Quantum free energy of a double well coupled to two oscillators at T = 1/2

With ħ and Boltzmann's constant 1, H = (p_x² + p_y² + p_z²)/2 + V on the whole of space, and V = −2x² + (1/2)(−x + y)² + 2(−(1/2)x + z)² + (1/4)x⁴. Bound F = −T ln Z, where Z = tr e^(−H/T).

Bounds are rounded outwards (lower ones down, upper ones up), and the gaps between them come from the printed numbers, unless stated otherwise.

Expanded, V = (1/4)x⁴ − x² − xy − 2xz + (1/2)y² + 2z².

Take a Gaussian state centred at (93/50, 93/50, 23/25) with covariances [9/50, 2/25, 1/25; 2/25, 18/25, 1/25; 1/25, 1/25, 7/25] in position and [26/17, −2/17, −3/17; −2/17, 11/17, 0; −3/17, 0, 1] in momentum. By Wick, ⟨x⁴⟩ ≈ 15.8024, ⟨x²⟩ ≈ 3.6396, ⟨xy⟩ ≈ 3.5396, ⟨xz⟩ ≈ 1.7512, ⟨y²⟩ ≈ 4.1796 and ⟨z²⟩ ≈ 1.1264, so ⟨H⟩ ≈ 1.58824 + 3.95060 − 3.63960 − 3.53960 − 3.50240 + 2.08980 + 2.25280 ≈ −0.80016. The covariances' product has eigenvalues (n + ½)² = 0.253232, 0.270821, 0.464182, and those Bose occupations give the entropy S = Σ[(n + 1)ln(n + 1) − n ln n] ≈ 0.62817. Any state has ⟨H⟩ − TS ≥ F (Gibbs–Bogoliubov), so F ≤ −1.1142.

Oscillator states |n,m,l⟩ of frequencies 3, 1 and 2 about (11/6, 11/6, 11/12) have ⟨H⟩ ≈ 0.041667n² + 2.8889n + m + 2l − 0.95351, whose lowest values are −0.954, 0.046, 1.046, 1.046, 1.977, 2.046, 2.046. By Peierls's inequality their Boltzmann factors sum to at most Z, so all those with n, m, l ≤ 9 together give F ≤ −1.0368.

From below, V = (15/14)x² − xy − 2xz + (1/2)y² + 2z² − 841/196 + P with P = (1/4)(x² − 29/7)² ≥ 0. Dropping P lowers every level, and leaves a harmonic well with floor −841/196, Hessian [15/7, −1, −2; −1, 1, 0; −2, 0, 4] and ω² = 0.06159, 1.73566, 5.34561. The floor plus Σ T ln(2 sinh(ω/2T)), about −4.29082 − 0.34512 + 0.62151 + 1.15110, gives F ≥ −2.8634.

Another split, picked for its gap in a larger basis, is V = (3/2)x² − xy − 2xz + (1/2)y² + 2z² − 25/4 + P with P = (1/4)(x² − 5)². Now keep P, and let Π project on the harmonic well's states of few quanta. The levels of ΠHΠ bound F from above. Replacing P by the smaller PΠ(ΠPΠ)⁻¹ΠP (Bazley–Fox) bounds it from below, and changes only finitely many harmonic levels, so the rest sum exactly. Gaps are relative to the estimated mean energy above V's minimum, Δ ≈ 3.21.
quanta | states | F ≥ | F ≤ | gap/Δ | time
1 | 4 | −3.203 | 0.488 | 115% | 0.01 s
2 | 10 | −2.678 | −0.354 | 72% | 0.02 s
3 | 20 | −2.214 | −0.923 | 40% | 0.03 s
4 | 35 | −1.863 | −1.217 | 20% | 0.04 s
6 | 84 | −1.587 | −1.364 | 6.9% | 0.1 s
8 | 165 | −1.511 | −1.447 | 2.0% | 0.4 s
11 | 364 | −1.489 | −1.475 | 0.44% | 2 s
14 | 680 | −1.4848 | −1.4822 | 0.081% | 4 s
With 364 states the first levels lie in [−1.035, −1.029], [−1.034, −1.027], [−0.15, −0.10], [−0.13, −0.09], [0.70, 0.75], [0.74, 0.77], [0.77, 0.83]. With the first split, 84 states would leave an unrounded gap of 28% of Δ. That split's harmonic bound beats the first row's lower bound.

These are the bounds on F over a range of temperatures, with each simple method's parameters chosen anew.
T | harmonic: F ≥ | 680 states | Gaussian: F ≤ | Peierls: F ≤
1 | −4.224 | [−2.499, −2.482] | −1.738 | −1.603
1/2 | −2.864 | [−1.485, −1.482] | −1.114 | −1.036
1/4 | −2.418 | [−1.214, −1.211] | −1.019 | −0.962
1/8 | −2.261 | [−1.120, −1.118] | −1.014 | −0.958